The best shape of cluster for the Hubbard model on the Shastry–Sutherland lattice at n = 1

Spin-½ electrons move on an infinite two-dimensional lattice with sites A, B, C and D in each cell. Each cell's bonds, with the far end's cell offset in brackets, are of two types:
  α (sides): A–B, A–C, B–D, C–D, B–A(1,0), D–C(1,0), C–A(0,1), D–B(0,1), with t = 1
  β (dimers): A–D, B–C(1,−1), with t = 0.7
Each site has five bonds.

  H = −Σ_bonds t T_ij + Σ_sites U d_i,

with T_ij = Σ_σ (c†_iσ c_jσ + h.c.), n_i = n_i↑ + n_i↓ and d_i = n_i↑ n_i↓. Here U = 6. There is n = 1 electron per site, and e is the ground-state energy per site.

Which of these clusters of five sites gives the highest lower bound on e? Sites are named by position, so B10 is site B of cell (1,0).
  (a) A00 D00 B01 A11 D11
  (b) A00 B00 D00 A10 D10
  (c) A01 B01 D01 C10 C11
  (d) A00 B00 D00 A01 B01
  (e) B00 C00 D00 B01 C10
  (f) A00 B00 D00 B01 C10
  (g) A00 B00 C00 D00 A01
  (h) A00 B00 C00 D00 B01
  (i) A00 B00 D00 A10 C10

Bounds are rounded outwards (lower ones down, upper ones up), and a tiny safety margin can shift even round values. Gaps come from the printed numbers.

Averaging a ground state over the lattice's symmetries keeps its energy and gives equivalent terms equal means. All sites are equivalent. So if a cluster operator h has the same total coefficient, for each type of term, as one cell of H − μ Σ n_i, then 4e − 4μ = ⟨h⟩, which is at least the lowest level λ of h over all sectors of particle number and Sᶻ. Each bound has its own best μ, and a cluster's means refer to a mixture of the lowest states of h with the right density. A cell has eight α bonds and two β bonds, so with the sites numbered as listed, equal weights are:
cluster | bonds | shape | weight of a bond (α, β) | of a site
(a) | α 23 34, β 12 45 | path | 4, 1 | 4/5
(b) | α 12 23 24, β 13 45 | triangle, two dangling sites | 8/3, 1 | 4/5
(c) | α 12 23 35, β 13 24 | triangle, two dangling sites | 8/3, 1 | 4/5
(d) | α 12 23 35 45, β 13 | triangle, two dangling sites | 2, 2 | 4/5
(e) | α 13 23 34 35, β 45 | triangle, two dangling sites | 2, 2 | 4/5
(f) | α 12 23 34 35, β 13 45 | two triangles | 2, 1 | 4/5
(g) | α 12 13 24 34 35, β 14 | two triangles, one dangling site | 8/5, 2 | 4/5
(h) | α 12 13 24 34 45, β 14 | two triangles, one dangling site | 8/5, 2 | 4/5
(i) | α 12 23 24 35 45, β 13 | triangle, 4-ring | 8/5, 2 | 4/5

Upper bounds come from trial states. Uncorrelated sites, filled at random so as to minimize just the on-site terms, have energy 0. A Hartree–Fock state (local spins up to 0.41, hardly any net spin) gives e ≤ −0.6080. Separate strips holding 17/20 of the bonds, in matrix-product states of bond dimension 120, give e ≤ −0.5988. A gap is the distance from a lower bound to −0.6080, relative to the energy 0.6080 gained over the uncorrelated sites.

Each bound is at its best μ. N lists the particle numbers in one optimal mixture, with uncertified probabilities.
cluster | equal weights | optimized weights | gap | N | seconds
(a) | −2.2735 | −1.9709 | 224% | 4 (0.016), 5 (0.969), 6 (0.015) | 0.2
(b) | −1.6952 | −1.3576 | 123% | 4 (0.123), 5 (0.753), 6 (0.124) | 0.3
(c) | −2.0352 | −1.6302 | 168% | 4 (0.15), 5 (0.70), 6 (0.15) | 0.5
(d) | −1.6810 | −1.5276 | 151% | 5 | 0.3
(e) | −1.4794 | −1.1975 | 97% | 5 | 0.3
(f) | −1.6070 | −1.2994 | 114% | 4 (0.05), 5 (0.90), 6 (0.05) | 0.3
(g) | −1.2630 | −1.1215 | 84% | 4 (0.065), 5 (0.871), 6 (0.064) | 0.3
(h) | −1.2978 | −1.1204 | 84% | 4 (0.085), 5 (0.830), 6 (0.085) | 0.3
(i) | −1.3337 | −1.2288 | 102% | 5 | 0.3

Cluster (h) is best after optimization, while with equal weights (g) is best. Reweighting helps (c) most, by 0.4050.

The weights of (a), at μ = 3, round to
  h = −8(T_23 + T_34)/2 − 1.4(T_12 + T_45)/2 − 0.01(d_1 + d_5)/2 + 9.93(d_2 + d_4)/2 + 14.08 d_3 + 0.01(n_1 + n_5)/2 − 4.97(n_2 + n_4)/2 − 7.04 n_3.
With 0, 1, 2, … electrons the lowest levels are about 0.00, −10.87, −17.62, −19.33, −19.886, −19.883, −19.881, −19.32, −17.61, −10.87, 0.00. The proved minimum gives e ≥ [−19.8856 + 3 × 4]/4 = −1.9714. A separate certificate, not shown, has less rounded coefficients, and its own minimum over all particle numbers gives −1.9709.

The weights of (g), at μ = 3.41, round to
  h = −2.95(T_12 + T_24)/2 − 4.23(T_13 + T_34)/2 − 0.82 T_35 − 1.4 T_14 + 10.02(d_1 + d_4)/2 + 3.61 d_2 + 10.15 d_3 + 0.22 d_5 − 5.26(n_1 + n_4)/2 − 2.43 n_2 − 5.67 n_3 − 0.28 n_5.
The levels are about 0.00, −8.29, −14.83, −17.32, −18.121, −18.130, −18.138, −17.14, −14.11, −9.77, −3.28. The proved minimum gives e ≥ [−18.1377 + 3.41 × 4]/4 ≥ −1.1245. A separate certificate with less rounded coefficients gives −1.1215.

For (h), at μ = 3.67, h is the sum over rows of the coefficient times the average of the operators.
operators | equal share | mean at equal shares (uncertified) | optimized coefficient, rounded
T_ij on α bonds, total −8:
  T_12, T_13 | 2/5 | 1.05 | −2.86
  T_24, T_34 | 2/5 | 0.59 | −4.26
  T_45 | 1/5 | 1.47 | −0.88
d_i, total 24:
  d_1 | 1/5 | 0.12 | 4.18
  d_2, d_3 | 2/5 | 0.08 | 7.89
  d_4 | 1/5 | 0.16 | 11.63
  d_5 | 1/5 | 0.18 | 0.3
n_i, total −14.68:
  n_1 | 1/5 | 0.96 | −2.6
  n_2, n_3 | 2/5 | 0.95 | −5.92
  n_4 | 1/5 | 1.02 | −6.24
  n_5 | 1/5 | 1.11 | 0.08
The terms that leave no choice add −1.4 T_14.
The levels are about 0.00, −8.90, −15.56, −17.95, −19.160, −19.161, −19.162, −18.37, −16.02, −12.40, −5.36. The proved minimum gives e ≥ [−19.1625 + 3.67 × 4]/4 ≥ −1.1207. A separate certificate with less rounded coefficients gives −1.1204. Equal weights let ⟨T_45⟩ exceed ⟨T_24⟩ by 0.88, and the optimum brings both to about 0.86.

The gap 0.5124 of (h) splits among the terms of H by the difference of their uncertified means:
term | coefficient per site | mean in the bound | in the best trial state | part of the gap
T_ij on α bonds | −2 | 0.8597 | 0.5443 | 0.6308
T_ij on β bonds | −0.35 | 0.1829 | 0.0926 | 0.0316
d_i | 6 | 0.1105 | 0.0855 | −0.1500

Two shapes can share H, each adding its own λ. Pairing (h) with (e) gives −1.1089, and pairing it with (a), (b), (c), (d), (f), (g) or (i) gains nothing at this precision.

Result: −1.1089 ≤ e ≤ −0.6080, a gap of 82%. The lower bound comes from pairing (h) with (e), by a separate certificate that is not shown.

With U set to zero, the optimized bounds become (a) −3.2001, (b) −2.4629, (c) −2.8285, (d) −2.7031, (e) −2.3501, (f) −2.4132, (g) −2.1190, (h) −2.1190 and (i) −2.3501, so now (g) and (h) tie for best.